Raising a lower bound a few operators at a time: two C–C σ bonds of hydroxyacetone with its C2–C4 bond stretched to 2.40 Å

Hydroxyacetone (C₃H₆O₂, SMILES CC(=O)CO, with its heavy atoms numbered from the left), with its C2–C4 bond stretched from 1.52 to 2.40 Å. Bond lengths in Å: C1–C2 1.50. We keep 4 electrons in 4 atom-centred combinations of RHF/6-31G orbitals, and freeze the other 36. They are 1 = sp(C2→C4), 2 = sp(C4→C2), 3 = sp(C1→C2), 4 = sp(C2→C1).

Let a_p and b_p remove an up and a down electron from orbital p, and E_pq = a_p†a_q + b_p†b_q. Then H = Σ h_pq E_pq + ½ Σ (pq|rs) (E_pq E_rs − δ_qr E_ps) is defined by these rounded integrals, with h_pq = h_qp and (pq|rs) = (qp|rs) = (rs|pq). Any others are set to zero. That can drop small repulsion integrals, apart from their mean field, which we add to h. With that and the rounding, this H is only a model of the active space. Energies are in millihartree.
h11 = −1736, h22 = −1190, h33 = −1513, h44 = −1877, h12 = −151, h13 = −5, h14 = −165, h23 = −2, h24 = 15, h34 = −496
(11|11) = 675, (11|22) = 321, (11|33) = 332, (11|44) = 569, (22|22) = 595, (22|33) = 190, (22|44) = 245, (33|33) = 772, (33|44) = 498, (44|44) = 839
(12|12) = 9, (13|13) = 7, (14|14) = 46, (34|34) = 14
(11|12) = 3, (11|13) = 24, (11|14) = 21, (11|24) = −2, (11|34) = −2, (22|12) = 2, (22|13) = 10, (22|14) = 9, (22|23) = 5, (22|24) = −8, (33|13) = −37, (33|14) = 5, (33|23) = −6, (33|24) = 3, (33|34) = 14, (44|12) = −11, (44|13) = −2, (44|14) = 5, (44|23) = −4, (44|24) = 3, (44|34) = 25
(12|14) = 3, (13|14) = −2, (13|34) = −3, (14|23) = 2, (14|24) = −4, (14|34) = 2

E₀ is the lowest energy of this finite-basis H for N↑ = 2 up and N↓ = 2 down electrons. Write u_p = a_p†a_p and d_p = b_p†b_p for the occupations. ⟨H⟩ is linear in the moments, the expectation values of normal-ordered products, which make up the reduced density matrices (RDMs). As H is real, we can take the state to be real, so that a product and its adjoint have the same moment. We also average every state over exchanging up and down, so that ⟨d1⟩ = ⟨u1⟩ and so on. Minimizing ⟨H⟩ over all values of the moments that meet a chosen set of necessary conditions is a semidefinite program, and gives a lower bound (the variational 2-RDM method, or bootstrap).

The N-representability conditions that we impose are:
- Sum rules: ⟨(N↑ − 2)X⟩ = ⟨(N↓ − 2)X⟩ = 0, where X is 1, a_p†a_q or b_p†b_q.
- Box bounds: a product of occupations has a moment between 0 and 1, and any other moment is within ±0.5.
- ⟨A†A⟩ ≥ 0 for each single operator A that is a product of one or two creators or annihilators.
- The square O†O has ⟨O†O⟩ ≥ 0 for every real combination O of the operators in a chosen basis, so that their moment matrix ⟨A†B⟩ is positive semidefinite. It has a block for each way of changing N↑ and N↓, up to exchanging them: a†a (with b†b and 1), a†b, aa, ba, a†a†, a†b†, a and a†. Complete blocks give the P (pair), Q (hole pair) and G (particle–hole) conditions.

This H is small enough to diagonalize, so we do that first. To make a trial state, we take the main kets of the exact lowest state, and optimize and round their amplitudes. This trial state, which we don't normalize, gives an upper bound. In its kets, pq creates the singlet pair a_p†b_q† + a_q†b_p†, and pp creates a_p†b_p†.
ψ = 100|12 34⟩ + 90|12 44⟩ + 81|12 33⟩ + 71|11 34⟩ + 63|11 33⟩ + 57|11 44⟩ + 57|22 44⟩ + 56|22 34⟩ + 40|22 33⟩ − 19|11 23⟩ − 15|11 24⟩ − 14|23 44⟩ + 11|13 22⟩ + 10|14 22⟩ + 9|24 33⟩ − 8|13 44⟩ + 5|14 33⟩
Its energy is U ≈ −5198.374, and its correlation energy, counted from the determinant of its most occupied natural orbitals, is 49. The orbitals hold 1.07, 0.94, 0.96 and 1.04 electrons, each rounded separately. By the gap we mean U minus the lower bound, and by a gain or loss a rise or fall of the lower bound. We also solve with complete blocks beforehand, and use that bound and E₀ to judge our progress and decide when to stop.

We start with an empty basis. The bound is then −6586.

At each step we look for single operators or small groups that would rule out the current minimizer, and shortlist them, mainly by cheap estimates that use ψ. We try each candidate by solving again, and keep the one that raises the bound most per operator. Those that we show or work through are picked afterwards: the winner, and a sample that favours large gains and violations. Choices are made before rounding, and ties or very near ties are broken arbitrarily. Gains, losses and computed bounds follow from the rounded gaps, so a very small gain or loss shows as zero. Moments, matrix entries, weights and other diagnostics are each rounded from unrounded values, so they can disagree in the last digits, or show as zero when small. Numbers are computed in floating point unless they are called proved. Proved bounds are rounded outwards, and the windows between them come from the printed numbers, as do percentages. By the minimizer we mean the optimal moments, taken near their analytic centre if they aren't unique.

The dual solution is a certificate: it writes ⟨H⟩ as the bound plus nonnegative terms, such as weighted squares. A term's slack is its value in ψ, so the slacks add up to the gap and show where the bound, or ψ, falls short. In a tight certificate, an operator's square can therefore have a large weight only if the operator nearly annihilates ψ. A certificate's split into squares isn't unique, so squares that we quote in different places can come from different splits.

Step 1. The gap is 1388. We try 24 candidates, and show 4.
Terms with most slack, taking at most one from each block: 486(0.5 − ⟨a1†a4⟩) has 207; 155(0.5 − ⟨d3a1†a3⟩) has 76.
The off-diagonal moments that lower the minimizer's energy most, relative to ψ, are ⟨a1†a4⟩ = 0.5 (0.07 in ψ; coefficient −660 in ⟨H⟩, counting every term with this moment), ⟨d4a3†a4⟩ = −0.5 (0.25 in ψ; coefficient 100 in ⟨H⟩) and ⟨d3a1†a3⟩ = 0.5 (0.01 in ψ; coefficient −148 in ⟨H⟩).
Gains from some candidates: b3a1 and b3a3 → 77; b1a3 and b3a3 → 77; a1†b1†, a1†b2† and a2†b1† → 13; a1†b1† and a4†b4† → 46.
A larger group can help where its members can't. So when progress is slow, we may also add many of a block's operators at once, and repeatedly drop those that the certificate needs least. Of the groups along the way that are small enough for one step (never over 14) and keep over 15% of the gain that the pruning starts with, we take the one that gains most per operator. Blocks that are hardly violated or lack fewer than four operators are left out. A dash means that the operators added gain too little to be worth pruning, or that pruning left no such group.
block | lowest eigenvalue if complete | missing operators | gain from all | group left by pruning | its gain | per operator
a†a | −5.1 | 33 | 1378 | 1, u2, u3, a4†a1, u4, b1†b2, b1†b3, b1†b4, b2†b1, d2, d3, b3†b4, b4†b1, d4 | 1023 | 73
a†b | −2.6 | 16 | 1189 | a1†b1, a1†b2, a1†b3, a1†b4, a2†b1, a2†b3, a2†b4, a3†b1, a3†b2, a3†b4, a4†b1, a4†b2, a4†b3, a4†b4 | 1110 | 79
aa | −1.0 | 6 | 408 | a2a1, a3a1, a4a1, a3a2, a4a2, a4a3 | 408 | 68
ba | −3.4 | 16 | 718 | b1a1, b3a1, b4a1, b1a2, b2a2, b3a2, b4a2, b3a3, b1a4, b3a4, b4a4 | 669 | 61
a†a† | −1.0 | 6 | 408 | a1†a2†, a1†a3†, a1†a4†, a2†a3†, a2†a4†, a3†a4† | 408 | 68
a†b† | −2.6 | 16 | 809 | a1†b1†, a1†b3†, a1†b4†, a2†b1†, a2†b2†, a2†b3†, a2†b4†, a3†b3†, a4†b1†, a4†b3†, a4†b4† | 759 | 69
a | −0.78 | 4 | 110 | a1, a2, a3, a4 | 110 | 28
a† | −0.28 | 4 | 26 | – | – | –
We keep a1†b1, a1†b2, a1†b3, a1†b4, a2†b1, a2†b3, a2†b4, a3†b1, a3†b2, a3†b4, a4†b1, a4†b2, a4†b3 and a4†b4.

Step 2. The gap is 277.8. We try 23 candidates, and show 10.
Terms with most slack: the square of a3†b4 − 0.89 a4†b3 + 0.79 a4†b4 − 0.3 a4†b2 + … with weight 214 has 38; 46(0.5 − ⟨u4a1†a3⟩) has 24; 28(0.5 + ⟨a3†b4†b3a4⟩) has 22.
(a) The minimizer has ⟨d3a2†a3⟩ = 0.47 (−0.03 in ψ; coefficient −24 in ⟨H⟩) and ⟨a1†b3†b4a3⟩ = 0.5 (0.01 in ψ; coefficient −12 in ⟨H⟩). For A = a3†b2, B = a3†b3 and C = a4†b1,
⟨A†A⟩ = ⟨u2⟩ − ⟨u2d3⟩ = 0.23
⟨A†B⟩ = ⟨a2†a3⟩ − ⟨d3a2†a3⟩ = −0.50, ⟨B†B⟩ = ⟨u3⟩ − ⟨u3d3⟩ = 0.47
⟨A†C⟩ = −⟨a1†b3†b4a2⟩ = −0.23, ⟨B†C⟩ = −⟨a1†b3†b4a3⟩ = −0.5, ⟨C†C⟩ = ⟨u1⟩ − ⟨u1d4⟩ = 0.24
So O = A + B + C has ⟨O†O⟩ = −1.5, against 0.26 in ψ.
Adding a3†b3 would constrain ⟨a3†b4†b3a4⟩, ⟨a1†b3†b1a3⟩ and ⟨a1†b3†b4a3⟩, whose box-bound terms have slack 22 + 7 + 6 = 35. It gains 61.7.
(b) The minimizer has ⟨u4a1†a3⟩ = 0.5 (−0.03 in ψ; coefficient −16 in ⟨H⟩), ⟨u1⟩ = 0.50, ⟨u3⟩ = 0.50, ⟨u4⟩ = 0.50, ⟨u1u4⟩ = 0, ⟨u3u4⟩ = 0 and ⟨a1†a3⟩ = 0. For O = a1†a4† − a3†a4†,
⟨O†O⟩ = [1 − ⟨u1⟩ − ⟨u4⟩ + ⟨u1u4⟩] + [1 − ⟨u3⟩ − ⟨u4⟩ + ⟨u3u4⟩] − 2[⟨u4a1†a3⟩ − ⟨a1†a3⟩] = 0.00 + 0.00 − 1.00 = −1.00, against 0.30 in ψ.
Adding a1†a4† and a3†a4† would constrain ⟨u4a1†a3⟩, whose box-bound term has slack 24. They gain 27.8.
(c) The minimizer has ⟨u2a1†a3⟩ = −0.5 (0.04 in ψ; coefficient 40 in ⟨H⟩), ⟨u1u2⟩ = 0 and ⟨u2u3⟩ = 0. For O = a2a1 − a3a2,
⟨O†O⟩ = ⟨u1u2⟩ + ⟨u2u3⟩ + 2⟨u2a1†a3⟩ = 0.00 + 0.00 − 1.00 = −1.00, against 0.30 in ψ.
Adding a2a1 and a3a2 would constrain ⟨u2a1†a3⟩, whose box-bound term has slack 6. They gain 27.8.
Gains from other candidates: a3†a1 and u4 → 23.2; b1†b3 and d4 → 26.6; a2†b2 → 38.4; a3a1, a4a1 and a4a3 → 30.0; a4a1 and a4a3 → 28.0; a3a2 and a4a3 → 16.0; b2a2 and b3a2 → 17.9.
We keep a3†b3, which flips the spin in sp(C1→C2). The operator a3†b3 − a3†b4 takes an electron from the antibonding combination of sp(C1→C2) and sp(C2→C1), φ3 − φ4 (where φ_p is orbital p), which holds only 0.011 down electrons. So its square averages to only 0.0093 in ψ, against 0.29 for a3†b3 alone. The new certificate has a3†b3 in the square of a4†b3 + 0.63 a3†b3 − 0.6 a3†b4 − 0.09 a4†b4 + …, with weight 234, and its cross terms with a3†b3 supply all of the coefficient 28 of ⟨a3†b4†b3a4⟩ in ⟨H⟩.

In tables, O combines the new operators, and perhaps some already in the basis, so that its square has a negative average at the minimizer.

Step 3. The gap is 216.1. We try 22 candidates, and show 7.
Off the diagonal, the energy is lowered most by ⟨u2a1†a3⟩ = −0.5 (0.04 in ψ; coefficient 40 in ⟨H⟩), ⟨u2a1†a4⟩ = −0.46 (0.04 in ψ; coefficient 36 in ⟨H⟩), ⟨a1†b2†b1a2⟩ = −0.5 (0.35 in ψ; coefficient 18 in ⟨H⟩) and ⟨u1a2†a4⟩ = 0.5 (−0.04 in ψ; coefficient −20 in ⟨H⟩).
The minimizer has ⟨u2a1†a3⟩ = −0.5 (0.04 in ψ; coefficient 40 in ⟨H⟩), ⟨u1⟩ = 0.50, ⟨u2⟩ = 0.50, ⟨u3⟩ = 0.50, ⟨u1u2⟩ = 0, ⟨u2u3⟩ = 0 and ⟨a1†a3⟩ = 0. For O = a1†a2† − a2†a3†,
⟨O†O⟩ = [1 − ⟨u1⟩ − ⟨u2⟩ + ⟨u1u2⟩] + [1 − ⟨u2⟩ − ⟨u3⟩ + ⟨u2u3⟩] − 2[⟨a1†a3⟩ − ⟨u2a1†a3⟩] = 0.00 + 0.00 − 1.00 = −1.00, against 0.33 in ψ.
Adding a1†a2† and a2†a3† would constrain ⟨u2a1†a3⟩, whose box-bound term has slack 10. They gain 28.0.
Other candidates:
add | O | ⟨O†O⟩ | in ψ | gain
u2, a3†a1, u4 | a3†a1 + 0.7 u2 − 0.7 u4 | −1.4 | 0.61 | 28.0
a2†b2 | a2†b1 + 0.9 a1†b1 − 0.9 a2†b2 | −0.74 | 0.42 | 17.3
a2a1, a4a3 | a2a1 − a4a3 | −1.0 | <0.01 | 4.0
a3a1, a4a1, a4a3 | a4a3 − 0.9 a4a1 + 0.6 a3a1 | −1.6 | 0.05 | 30.0
a4a1, a4a3 | a4a1 − a4a3 | −1.0 | 0.33 | 28.0
a3a2, a4a3 | a3a2 − a4a3 | −1.0 | 0.27 | 16.0
We keep a2†b2, which flips the spin in sp(C4→C2). To see why a2†b1 and a2†b2 go together, note that a2†b1|11 34⟩ = a2†b2|12 34⟩. These kets have amplitudes 71 and 100 in ψ, so they cancel in a2†b1 − 0.71 a2†b2. Its square averages to 0.010 in ψ, against 0.18 for a2†b1 alone. The new certificate has a2†b2 in the square of a2†b1 − 0.43 a2†b2 + 0.33 a4†b2 + 0.15 a1†b1 + …, with weight 135, and its cross terms with a2†b2 supply all of the coefficient 18 of ⟨a1†b2†b1a2⟩ in ⟨H⟩.

Step 4. The gap is 198.8. We try 22 candidates, and show 11.
(a) The minimizer has ⟨a1†a2†a4a3⟩ = 0.5 (0.00 in ψ; coefficient −8 in ⟨H⟩), ⟨u1u2⟩ = 0 and ⟨u3u4⟩ = 0. For O = a2a1 − a4a3,
⟨O†O⟩ = ⟨u1u2⟩ + ⟨u3u4⟩ − 2⟨a1†a2†a4a3⟩ = 0.00 + 0.00 − 1.00 = −1.00, against less than 0.01 in ψ.
Adding a2a1 and a4a3 would constrain ⟨a1†a2†a4a3⟩, whose box-bound term has slack 4. They gain 4.0.
(b) The minimizer has ⟨u4a1†a3⟩ = 0.5 (−0.03 in ψ; coefficient −16 in ⟨H⟩) and ⟨u1u4⟩ = 0. For O = a4a1 − a4a3,
⟨O†O⟩ = ⟨u1u4⟩ + ⟨u3u4⟩ − 2⟨u4a1†a3⟩ = 0.00 + 0.00 − 1.00 = −1.00, against 0.33 in ψ.
Adding a4a1 and a4a3 would constrain ⟨u4a1†a3⟩, whose box-bound term has slack 28. They gain 28.0.
Gains from other candidates: a1†a3 and u2 → 26.4; a1†a3 and u4 → 26.5; b1†b3 and d4 → 26.5; d2, b3†b1 and d4 → 27.9; a2a1, a3a1 and a4a1 → 23.6; a2a1 and a3a2 → 27.8; a1†a2† and a2†a3† → 28.0; a1†a2† and a3†a4† → 4.0; a1†a4† and a3†a4† → 27.8.
We keep a4a1 and a4a3.

Step 5. The gap is 170.8. We try 23 candidates, and show 8.
Terms with most slack: the square of a3†b4 − 0.9 a4†b3 − 0.48 a3†b3 + 0.36 a4†b4 + … with weight 209 has 33; the square of a1†a4† with weight 71 has 15.
(a) The minimizer has ⟨u1a2†a4⟩ = 0.5 (−0.04 in ψ; coefficient −20 in ⟨H⟩), ⟨u1u2⟩ = 0 and ⟨u1u4⟩ = 0. For O = a2a1 − a4a1,
⟨O†O⟩ = ⟨u1u2⟩ + ⟨u1u4⟩ − 2⟨u1a2†a4⟩ = 0.00 + 0.00 − 1.00 = −1.00, against 0.36 in ψ.
Adding a2a1 gains 19.9.
(b) The minimizer has ⟨u3a2†a4⟩ = −0.5 (0.02 in ψ; coefficient 12 in ⟨H⟩), ⟨u2u4⟩ = 0.50 (0.25 in ψ), ⟨u1⟩ = 0.50, ⟨u2⟩ = 0.50, ⟨u3⟩ = 0.50 and ⟨u1u3⟩ = 0.50. For O = b4†b2 − 0.7 d1 + 0.7 d3,
⟨O†O⟩ = [⟨u2⟩ − ⟨u2u4⟩] + 0.49⟨u1⟩ + 0.49⟨u3⟩ − 1.4⟨u1a2†a4⟩ + 1.4⟨u3a2†a4⟩ − 0.98⟨u1u3⟩ = 0.00 + 0.25 + 0.25 − 0.70 − 0.70 − 0.49 = −1.39, against 0.56 in ψ.
Adding d1, d3 and b4†b2 gains 16.0.
Gains from other candidates: u1 and a4†a2 → 15.1; b1†b4 and b2†b4 → 12.2; a3a2 → 16.0; a4a2 → 19.3; b2a1 and b2a2 → 22.1; a1†a2† and a1†a4† → 16.0.
We keep a2a1, which takes a pair from sp(C2→C4) and sp(C4→C2). The new certificate has a2a1 in the square of a4a1 − 0.72 a2a1 + 0.25 a4a3, with weight 22, and its cross terms with a2a1 supply all of the coefficient −8 of ⟨a1†a2†a4a3⟩ in ⟨H⟩.

If a square averages to −v at the minimizer, forcing it up to zero should raise the bound by about kv²/2, where k is its stiffness. A new operator often gains more than that, since it allows other squares too. One extra solve gives the stiffness of every square: 1/k = gᵀ(∇²Φ)⁻¹g, where g is the gradient of that average with respect to the independent moments, and Φ = −μ Σ log det is the interior-point solver's barrier, summed over the blocks and scalar inequalities, at the central path's point with μ = gap/200. These estimates can be a poor guide, so we leave them out at steps where box bounds account for much of the gap.

Step 6. The gap is 150.9. We try 22 candidates, and show 9.
(a) The minimizer has ⟨u4a1†a2⟩ = 0.5 (0.23 in ψ; coefficient −28 in ⟨H⟩), ⟨u2u4⟩ = 0.50 (0.25 in ψ), ⟨u4⟩ = 0.50 and ⟨u1u4⟩ = 0.00. For O = b2†b4 + 0.6 b1†b4,
⟨O†O⟩ = [⟨u4⟩ − ⟨u2u4⟩] + 0.36[⟨u4⟩ − ⟨u1u4⟩] − 1.2⟨u4a1†a2⟩ = 0.00 + 0.18 − 0.60 = −0.42, against 0.082 in ψ.
Adding b1†b4 and b2†b4 would give the enlarged matrix the lowest eigenvalue −0.31, whose eigenvector's square has stiffness 1200, which suggests a gain of 58. They gain 12.2.
(b) The minimizer has ⟨u4a2†a3⟩ = 0.45 (−0.03 in ψ; coefficient −16 in ⟨H⟩), ⟨u3a1†a4⟩ = 0.5 (0.03 in ψ; coefficient 32 in ⟨H⟩), ⟨a1†a3†a4a2⟩ = 0.5 (0.23 in ψ; coefficient −8 in ⟨H⟩), ⟨u1u3⟩ = 0.50 and ⟨u3u4⟩ = 0. For O = a4a3 + 0.7 a3a1 − 0.7 a4a2,
⟨O†O⟩ = ⟨u3u4⟩ + 0.49⟨u1u3⟩ + 0.49⟨u2u4⟩ − 1.4⟨u3a1†a4⟩ − 1.4⟨u4a2†a3⟩ − 0.98⟨a1†a3†a4a2⟩ = 0.00 + 0.25 + 0.25 − 0.70 − 0.63 − 0.49 = −1.32, against 0.02 in ψ.
Adding a3a1 and a4a2 would give eigenvalue −1.0 and stiffness 23, so we expect 12. They gain 22.4, and separately they gain 9.6 and 20.9.
(c) The minimizer has ⟨u4a1†a3⟩ = 0.00. For O = a4a1 − 0.9 a4a2 + 0.9 a4a3,
⟨O†O⟩ = ⟨u1u4⟩ + 0.81⟨u2u4⟩ + 0.81⟨u3u4⟩ − 1.8⟨u4a1†a2⟩ + 1.8⟨u4a1†a3⟩ − 1.62⟨u4a2†a3⟩ = 0.00 + 0.41 + 0.00 − 0.90 + 0.00 − 0.73 = −1.22, against 0.04 in ψ.
Adding a4a2 would give eigenvalue −0.60 and stiffness 81, so we expect 15. It gains 20.9.
Gains from other candidates: b3†b1 and b3†b2 → 12.1; a3a1 → 9.6; b1a2 and b2a2 → 21.8; b3a3 and b4a3 → 25.7; a1†a2†, a1†a3† and a2†a4† → 9.2; a1†a3† and a2†a3† → 12.2.
We keep a4a2, which takes a pair from sp(C4→C2) and sp(C2→C1). The operator a4a2 − 0.9 a4a1 takes an electron from the antibonding combination of sp(C4→C2) and sp(C2→C4), φ2 − 0.9φ1, which holds only 0.06 up electrons. So its square averages to only 0.046 in ψ, against 0.25 for a4a2 alone. The new certificate has a4a2 in the square of a4a1 + 0.57 a4a3 − 0.23 a4a2 + 0.14 a2a1, with weight 62, and its cross terms with a4a2 supply all of the coefficient −28 of ⟨u4a1†a2⟩ in ⟨H⟩.

Step 7. The gap is 130.0. We try 22 candidates, and show 9.
Slack in each block or other part of the certificate, leaving out any that rounds to zero: box bounds 17, single operators 30, a†b 62, aa 21.
add | lowest eigenvector of the enlarged matrix | eigenvalue −v | eigenvector's square in ψ | k | kv²/2 | gain
a1†a3, a2†a3 | 0.9 a1†a3 + 0.5 a2†a3 | −0.17 | 0.056 | 1400 | 20 | 24.5
b1†b3, b2†b3 | 0.9 b1†b3 + 0.5 b2†b3 | −0.17 | 0.056 | 1400 | 20 | 24.5
b4†b1, b4†b2 | 0.9 b4†b2 − 0.5 b4†b1 | −0.17 | 0.060 | 1300 | 19 | 24.2
a3a1 | 0.6 a3a1 − 0.5 a4a1 − 0.4 a4a2 + 0.4 a4a3 + … | −0.15 | 0.054 | 45 | 0.5 | 1.5
a3a1, a3a2 | 0.6 a3a2 − 0.6 a3a1 + 0.4 a4a1 − 0.2 a4a3 + … | −0.24 | 0.11 | 13 | 0.4 | 30.4
b1a2, b2a2 | 0.9 b2a2 − 0.4 b1a2 | −0.057 | 0.0071 | 17000 | 28 | 21.3
b3a3, b4a3 | 0.9 b3a3 − 0.4 b4a3 | −0.060 | 0.029 | 15000 | 27 | 25.1
a1†a4†, a2†a4† | 0.9 a1†a4† + 0.5 a2†a4† | −0.17 | 0.052 | 1400 | 20 | 25.1
a1†b1†, a1†b2† | 0.9 a1†b1† + 0.4 a1†b2† | −0.060 | 0.0091 | 14000 | 25 | 18.8
We keep a3a1 and a3a2. The operator a3a1 − a4a1 takes an electron from the antibonding combination of sp(C1→C2) and sp(C2→C1), φ3 − φ4, which holds only 0.011 up electrons. So its square averages to only 0.0075 in ψ, against 0.26 for a3a1 alone. The new certificate has a3a1 in the square of a4a1 − 0.71 a3a1 − 0.55 a4a3 + 0.04 a4a2 + …, with weight 132, and its cross terms with a3a1 supply all of the coefficient −8 of ⟨a1†a3†a4a2⟩ in ⟨H⟩.

Step 8. The gap is 99.6. We try 23 candidates, and show 10.
Terms with most slack: the square of a4†b3 − 0.79 a3†b4 − 0.41 a4†b4 + 0.35 a2†b4 + … with weight 227 has 37; the square of a4a1 + 0.92 a3a2 − 0.57 a4a2 − 0.52 a3a1 + … with weight 109 has 20.
add | eigenvector | −v | in ψ | k | kv²/2 | gain
b1a1, b2a1 | 0.9 b1a1 − 0.4 b2a1 | −0.074 | 0.023 | 14000 | 38 | 26.1
b2a1, b2a2 | 0.9 b2a2 − 0.4 b2a1 | −0.071 | 0.011 | 18000 | 45 | 30.4
b3a3, b4a3 | 0.9 b3a3 − 0.4 b4a3 | −0.075 | 0.041 | 17000 | 48 | 34.5
b3a3, b3a4 | 0.9 b3a3 − 0.4 b3a4 | −0.075 | 0.041 | 17000 | 48 | 34.5
a1†b1†, a1†b2† | 0.9 a1†b1† + 0.4 a1†b2† | −0.075 | 0.013 | 17000 | 48 | 31.3
a1†b1†, a2†b1† | 0.9 a1†b1† + 0.4 a2†b1† | −0.075 | 0.013 | 17000 | 48 | 31.3
a1†b1†, a2†b2† | 0.8 a1†b1† − 0.6 a2†b2† | −0.074 | 0.0055 | 16000 | 44 | 24.8
a1†b2†, a2†b2† | 0.9 a2†b2† + 0.4 a1†b2† | −0.073 | 0.016 | 16000 | 43 | 28.6
a3†b3†, a4†b3† | 0.9 a3†b3† + 0.4 a4†b3† | −0.074 | 0.047 | 15000 | 41 | 28.8
a3†b4†, a4†b3† | 0.7 a3†b4† − 0.7 a4†b3† | −0.073 | 0.0081 | 2100 | 5.6 | 2.2
We keep b3a3 and b4a3. The operator b4a3 − b3a3 takes an electron from the antibonding combination of sp(C2→C1) and sp(C1→C2), φ4 − φ3, which holds only 0.011 down electrons. So its square averages to only 0.013 in ψ, against 0.29 for b4a3 alone. The new certificate has b4a3 in the square of b3a3 − 0.55 b4a3, with weight 499.

Step 9. The gap is 65.1. We try 23 candidates, and show 7.
Terms with most slack: the square of a4a1 + 0.84 a3a2 − 0.6 a4a2 − 0.57 a3a1 + … with weight 130 has 16; the square of a3†b4 + 0.96 a2†b1 − 0.84 a2†b4 − 0.7 a1†b2 + … with weight 140 has 12; the square of b3a3 − 0.55 b4a3 with weight 499 has 11.
Off the diagonal, the energy is lowered most by ⟨a1†b4†b1a4⟩ = −0.032 (0.001 in ψ; coefficient 92 in ⟨H⟩), ⟨d3a3†a4⟩ = 0.19 (0.23 in ψ; coefficient 56 in ⟨H⟩) and ⟨a3†b3†b4a4⟩ = 0.12 (0.20 in ψ; coefficient 28 in ⟨H⟩).
add | eigenvector | −v | in ψ | k | kv²/2 | gain
b2a2 | 0.9 b3a3 − 0.5 b4a3 + 0.2 b2a2 | −0.0022 | 0.023 | 36000 | 0.1 | 0.3
b3a4 | 0.7 b4a3 − 0.7 b3a4 | −0.046 | 0.0037 | 4000 | 4.2 | 2.0
b4a4 | 0.8 b4a4 − 0.5 b4a3 + 0.03 b3a3 | −0.051 | 0.017 | 13000 | 17 | 15.5
a1†b1†, a2†b2† | 0.8 a1†b1† − 0.6 a2†b2† | −0.047 | 0.0059 | 12000 | 13 | 11.4
a2†b1†, a2†b2† | 0.9 a2†b2† + 0.5 a2†b1† | −0.048 | 0.0062 | 16000 | 18 | 15.7
a3†b3†, a3†b4† | 0.8 a3†b3† + 0.5 a3†b4† | −0.049 | 0.016 | 11000 | 13 | 9.5
a3†b3†, a4†b3† | 0.8 a3†b3† + 0.5 a4†b3† | −0.049 | 0.016 | 11000 | 13 | 9.5
We keep b4a4, which takes a pair from sp(C2→C1). The operator b4a4 − b4a3 takes an electron from the antibonding combination of sp(C2→C1) and sp(C1→C2), φ4 − φ3, which holds only 0.011 up electrons. So its square averages to only 0.010 in ψ, against 0.23 for b4a4 alone. The new certificate has b4a4 in the square of b4a4 − 0.76 b4a3 + 0.08 b3a3, with weight 308.

Step 10. The gap is 49.6. We try 22 candidates, and show 10.
Slack by part: a†b 21, aa 18, ba 11.
add | eigenvector | −v | in ψ | k | kv²/2 | gain
b1a1 | 0.7 b4a3 − 0.5 b4a4 − 0.5 b3a3 − 0.3 b1a1 | −0.011 | 0.024 | 10000 | 0.6 | 1.5
b1a1, b1a2 | 0.6 b1a1 − 0.5 b4a3 + 0.4 b4a4 − 0.4 b1a2 + … | −0.033 | 0.015 | 5600 | 3.0 | 3.1
b1a1, b1a2, b2a2 | 0.5 b2a2 − 0.5 b1a2 + 0.4 b1a1 − 0.4 b4a3 + … | −0.038 | 0.013 | 5700 | 4.1 | 9.1
b3a1 | 0.8 b4a4 − 0.6 b4a3 − 0.1 b3a1 + 0.06 b3a3 | −0.0067 | 0.0077 | 84000 | 1.9 | 2.4
b4a1 | 0.8 b4a4 − 0.5 b4a3 − 0.2 b4a1 − 0.1 b3a3 | −0.0070 | 0.0068 | 55000 | 1.3 | 2.1
b1a2, b2a2 | 0.8 b2a2 − 0.4 b1a2 − 0.3 b4a3 + 0.3 b4a4 + … | −0.031 | 0.0081 | 9900 | 4.8 | 7.4
b1a3 | 0.8 b3a3 − 0.6 b4a4 + 0.07 b1a3 − 0.03 b4a3 | −0.0016 | 0.0032 | 180000 | 0.2 | 0.4
a1†b2†, a2†b2† | 0.8 a2†b2† + 0.5 a1†b2† | −0.021 | 0.0026 | 18000 | 4.0 | 5.1
a1†b2†, a2†b2†, a3†b3† | 0.8 a2†b2† + 0.5 a1†b2† + 0.1 a3†b3† | −0.024 | 0.0065 | 18000 | 5.2 | 6.0
a2†b1†, a2†b2†, a3†b3† | 0.8 a2†b2† + 0.5 a2†b1† + 0.1 a3†b3† | −0.024 | 0.0065 | 18000 | 5.2 | 6.0
We keep b1a2 and b2a2. Note that b2a2|22 34⟩ = b1a2|12 34⟩. These kets have amplitudes 56 and 100 in ψ, so they cancel in b2a2 − 0.56 b1a2. Its square averages to 0.0036 in ψ, against 0.12 for b2a2 alone. The new certificate has b1a2 in the square of b2a2 − 0.55 b1a2 + 0.2 b4a4 − 0.006 b4a3 + …, with weight 451, and its cross terms with b1a2 supply 2.9 of the coefficient 8 of ⟨a1†b2†b3a4⟩ in ⟨H⟩.

Step 11. The gap is 42.2. We try 22 candidates, and show 11.
Terms with most slack: the square of a4a1 + 0.92 a3a2 − 0.7 a3a1 − 0.68 a4a2 + … with weight 161 has 11; the square of b3a3 − 0.9 b4a3 + 0.33 b4a4 + 0.21 b2a2 + … with weight 436 has 6; the square of a3†b1 − 0.84 a4†b2 + 0.77 a4†b1 − 0.66 a3†b2 + … with weight 142 has 6.
(a) The minimizer has ⟨u1d1⟩ = 0.161 (0.185 in ψ), ⟨u1d2⟩ = 0.360 and ⟨d1a1†a2⟩ = 0.2476. For O = b1a1 − 0.7 b1a2,
⟨O†O⟩ = ⟨u1d1⟩ + 0.49⟨u1d2⟩ − 1.4⟨d1a1†a2⟩ = 0.1610 + 0.1764 − 0.3466 = −0.0092, against 0.011 in ψ.
Adding b1a1 would give eigenvalue −0.014 and stiffness 9600, so we expect 0.9. It gains 1.7.
(b) The minimizer has ⟨u1d1⟩ = 0.161 (0.185 in ψ). For A = a1†b1†, B = a1†b2† and C = a1†b4†,
⟨A†A⟩ = 1 − 2⟨u1⟩ + ⟨u1d1⟩ = 0.099
⟨A†B⟩ = −⟨a1†a2⟩ + ⟨d1a1†a2⟩ = −0.194, ⟨B†B⟩ = 1 − ⟨u1⟩ − ⟨u2⟩ + ⟨u1d2⟩ = 0.355
⟨A†C⟩ = −⟨a1†a4⟩ + ⟨d1a1†a4⟩ = −0.047, ⟨B†C⟩ = −⟨a2†a4⟩ + ⟨d1a2†a4⟩ = 0.018, ⟨C†C⟩ = 1 − ⟨u1⟩ − ⟨u4⟩ + ⟨u1d4⟩ = 0.18
So O = A + 0.5B + 0.2C has ⟨O†O⟩ = −0.014, against 0.0041 in ψ.
Adding a1†b1†, a1†b2† and a1†b4† would give eigenvalue −0.011 and stiffness 16000, so we expect 1.0. They gain 1.0.
(c) The minimizer has ⟨u4d4⟩ = 0.1780 (0.23 in ψ), ⟨u1d3⟩ = 0.32, ⟨u3d4⟩ = 0.323, ⟨d4a3†a4⟩ = 0.2397, ⟨a1†b3†b4a3⟩ = 0.005 and ⟨a1†b3†b4a4⟩ = 0.052. For O = b4a4 − 0.7 b4a3 − 0.2 b3a1,
⟨O†O⟩ = ⟨u4d4⟩ + 0.49⟨u3d4⟩ + 0.04⟨u1d3⟩ − 1.4⟨d4a3†a4⟩ − 0.4⟨a1†b3†b4a4⟩ + 0.28⟨a1†b3†b4a3⟩ = 0.1780 + 0.1583 + 0.0128 − 0.3356 − 0.0208 + 0.0014 = −0.0059, against 0.012 in ψ.
Adding b3a1 would give eigenvalue −0.0089 and stiffness 100000, so we expect 4.0. It gains 3.1.
Gains from other candidates: b1a1, b4a1 and b1a3 → 5.2; b2a1 → 1.5; b4a1 → 2.7; b3a2 → 2.8; b4a2 → 2.5; b1a3 → 0.8; b2a4 → 1.1; a1†b2†, a2†b2† and a4†b2† → 2.0.
We keep b3a1, which takes a pair from sp(C2→C4) and sp(C1→C2).

Step 12. The gap is 39.1. We try 22 candidates, and show 7.
Off the diagonal, the energy is lowered most by ⟨a1†b1†b4a4⟩ = −0.021 (0.005 in ψ; coefficient 92 in ⟨H⟩), ⟨d4a3†a4⟩ = 0.241 (0.254 in ψ; coefficient 100 in ⟨H⟩) and ⟨a1†b4†b1a4⟩ = −0.012 (0.001 in ψ; coefficient 92 in ⟨H⟩).
Gains from some candidates: b1a1 → 1.1; b2a1 → 1.0; b3a2 → 0.2; b3a4 → 0.9; a1†b2†, a2†b1† and a4†b2† → 0.0; a3†b3†, a3†b4† and a4†b3† → 0.8; a3†b3† and a4†b3† → 0.4.
We again try pruning whole blocks.
block | lowest eigenvalue if complete | missing operators | gain from all | group left by pruning | its gain | per operator
a†a | −0.16 | 33 | 35.3 | 1, u2, u3, a3†a4, a4†a3, d2, d3 | 23.1 | 3.3
ba | −0.025 | 10 | 3.6 | b1a1, b2a1, b2a4 | 2.9 | 1.0
a†b† | −0.025 | 16 | 4.8 | a1†b1†, a1†b4†, a2†b2†, a3†b3†, a4†b1†, a4†b3†, a4†b4† | 4.4 | 0.63
We keep the constant, u2, u3, a3†a4, a4†a3, d2 and d3.

Step 13. The gap is 15.98. We try 41 candidates, and show 6.
Slack by part: a†a 5.5, a†b 7.6, aa 0.6, ba 2.3.
Off the diagonal, the energy is lowered most by ⟨a1†a4⟩ = 0.089 (0.074 in ψ; coefficient −660 in ⟨H⟩), ⟨a1†b1†b4a4⟩ = −0.016 (0.005 in ψ; coefficient 92 in ⟨H⟩) and ⟨d4a3†a4⟩ = 0.241 (0.254 in ψ; coefficient 100 in ⟨H⟩).
add | eigenvector | −v | in ψ | k | kv²/2 | gain
a1†a2 | 0.5 u3 + 0.4 u2 + 0.3 a1†a2 − 0.6 + … | −0.0049 | 0.0040 | 28000 | 0.34 | 0.58
a2†a1, b1†b2 | 0.4 u2 + 0.4 d2 + 0.3 u3 − 0.6 + … | −0.0070 | 0.0014 | 86000 | 2.1 | 2.93
b3†b4 | 0.6 u3 + 0.4 d3 − 0.3 b3†b4 − 0.5 + … | −0.0020 | 0.0029 | 360000 | 0.72 | 1.63
b4†b3 | 0.6 u3 + 0.4 d3 + 0.2 b4†b3 − 0.6 + … | −0.0030 | 0.0025 | 200000 | 0.90 | 1.60
b1a1 | 0.6 b1a1 − 0.5 b4a3 + 0.5 b3a3 − 0.3 b1a2 + … | −0.018 | 0.0039 | 9800 | 1.6 | 1.41
a1†b2†, a2†b2† | 0.8 a2†b2† + 0.6 a1†b2† | −0.012 | 0.0016 | 15000 | 1.1 | 1.57
We keep b3†b4, which moves an electron from sp(C2→C1) to sp(C1→C2).

Steps 14 to 19, showing only what we keep:
step | gap | add | O | ⟨O†O⟩ | in ψ | gain
14 | 14.35 | u4, b1†b2 | u4 + 0.8 a3†a4 − 0.75 d2 − 0.6 b1†b2 − 0.4 u2 − 0.25 d3 | −0.010 | 0.033 | 2.55
15 | 11.80 | b2†b1 | d2 − 0.8 u4 − 0.7 u3 + 0.5 b1†b2 + 0.4 u2 − 0.38 b2†b1 | −0.010 | 0.012 | 1.81
16 | 9.99 | a1†a4 | (no short one found with round coefficients and a sizeable violation) | – | – | 1.48
17 | 8.51 | b1a1 | b1a1 + b3a3 − 0.7 b4a3 − 0.6 b1a2 | −0.033 | 0.014 | 0.94
18 | 7.57 | b2†b4 | (no short one found with round coefficients and a sizeable violation) | – | – | 0.85
19 | 6.72 | d1, b4†b1 | u3 + u4 − d1 − d2 + 0.2 a1†a4 − 0.1 b4†b1 | −0.0061 | 0.012 | 1.68

With 44 operators added, the bound is −5203.41 and the gap is 5.04. We stop here to keep the program small.

To judge what completing one block would gain, we can add up kv²/2 over the negative eigenvectors that it would have at the last minimizer:
block | lowest eigenvalue | Σ kv²/2 | gain
a†a | −0.011 | 1.5 | 2.57
ba | −0.0037 | 0.82 | 0.84
a†a† | 0 | 0 | 0.00
a†b† | −0.026 | 2.9 | 2.84
Completing every block, which gives all of P, Q and G, would leave a gap of 0.685. Adding the T1 and T2 conditions as well, ⟨O†O + OO†⟩ ≥ 0 for every cubic O, would leave 0.133.

To see which of the first 18 choices still matter, we take each out of the final basis in turn:
operators | gain when added | loss if removed now
a1†b1, a1†b2, a1†b3, a1†b4, a2†b1, a2†b3, a2†b4, a3†b1, a3†b2, a3†b4, a4†b1, a4†b2, a4†b3, a4†b4 | 1110 | 202.2
a3†b3 | 61.7 | 12.25
a2†b2 | 17.3 | 15.75
a4a1, a4a3 | 28.0 | 5.74
a2a1 | 19.9 | 4.62
a4a2 | 20.9 | 0.70
a3a1, a3a2 | 30.4 | 1.36
b3a3, b4a3 | 34.5 | 2.14
b4a4 | 15.5 | 0.42
b1a2, b2a2 | 7.4 | 0.54
b3a1 | 3.1 | 0.41
1, u2, u3, a3†a4, a4†a3, d2, d3 | 23.1 | 33.0
b3†b4 | 1.63 | 1.03
u4, b1†b2 | 2.55 | 6.68
b2†b1 | 1.81 | 1.24
a1†a4 | 1.48 | 1.10
b1a1 | 0.94 | 1.65
b2†b4 | 0.85 | 1.05

The sum-of-squares certificate for the conditions that we chose, rounded to rational numbers and verified in exact arithmetic, proves E₀ ≥ −5203.42. These are some of its main squares:
weight | operator | slack
604 | d2 − 0.41 u4 + 0.39 b1†b2 − 0.42 + … | 0.4
551 | u3 + 0.8 a4†a3 + 0.62 d3 − 0.72 + … | 0.5
390 | a3†b3 − 0.61 a3†b4 + 0.51 a4†b3 + 0.18 a1†b3 + … | 0.3
190 | b4a3 − 0.69 b4a4 − 0.52 b3a3 − 0.23 b1a1 + … | 0.3
134 | a4†b1 + 0.85 a3†b1 + 0.33 a4†b3 − 0.28 a4†b2 + … | 1.4
84 | a1†b4 − 0.87 a1†b3 + 0.6 a4†b4 − 0.45 a4†b3 + … | 0.8

With the trial state, we have proved −5203.42 ≤ E₀ ≤ −5198.37, a window of 5.05, or 10% of ψ's correlation energy. Our earlier diagonalization gave E₀ ≈ −5198.51, so the lower bound is off by 4.91 and the upper by 0.14.